Ground state of 3 logarithmic charges on the interval (−1, 3) beside 3 fixed charges

3 classical unit charges move on the interval (−1, 3), with the pair energy −ln|x − x′|. Each also has the energy U(x) = −ln|x + 1| − ln|x| − (3/2) ln|x − 3|, from a charge 1 fixed at −1, a charge 1 fixed at 0 and a charge 3/2 fixed at 3. Find the lowest energy E₀, and how many charges lie on each side of 0.

Bounds, including the cost of any other n, are rounded outwards (lower ones down, upper ones up). Gaps come from the printed bounds.

With the order fixed, and the number n of charges left of 0, every term is convex, so the energy lies above its tangent plane and a stationary point is that sector's minimum. Following Stieltjes, let y = Π(x − x_i). The force on x_i from the other mobile charges is y″/(2y′), and must equal U′ = −1/(x + 1) − 1/x − (3/2)/(x − 3). So (x³ − 2x² − 3x)y″ + (7x² − 7x − 6)y′ vanishes at all 3 zeros of y, and is a multiple of y. The leading power fixes the factor as 27x + λ, with λ still free.

Moving 27xy to the left leaves a tridiagonal eigenvalue problem for λ:
1 ↦ −27x
x ↦ −20x² − 7x − 6
x² ↦ −11x³ − 18x² − 18x
x³ ↦ −33x³ − 36x²
The leading minors of λ minus this matrix, by the three-term recursion, are
λ
λ² + 7λ − 162
λ³ + 25λ² − 396λ − 2916
λ⁴ + 58λ³ + 33λ² − 18756λ − 32076

The last has 4 real roots. Each gives a y with a different n, as isolating its zeros in interval arithmetic shows, so every sector is covered. Σx and E use the unrounded zeros.
λ | Σx | zeros | n | E, at least
−50.134 | −1.558 | −0.841, −0.527, −0.19 | 3 | 2.2986
−22.602 | 0.945 | −0.771, −0.338, 2.054 | 2 | −3.3944
−1.72 | 2.844 | −0.647, 1.223, 2.268 | 1 | −5.601656
16.456 | 4.496 | 0.602, 1.512, 2.382 | 0 | −4.9140
Each sector attains its E, so −5.601656 ≤ E₀ ≤ −5.601655, with n = 1. Any other n costs at least 0.68 more. For n = 1, y ≈ x³ − 2.844x² + 0.5147x + 1.795.

Cluster bounds, for comparison. Averaging over all subsets of m charges, E is 6/(m(m − 1)) times the mean energy of a subset in the weaker field tU, with t = (m − 1)/2. The same equation gives a subset's minimum. The last column is the gap per pair, relative to the unit coupling.
m | t | best positions | minimum | factor | lower bound | gap
2 | 1/2 | −0.635, 2.042 | −2.10270 | 3 | −6.309 | 24%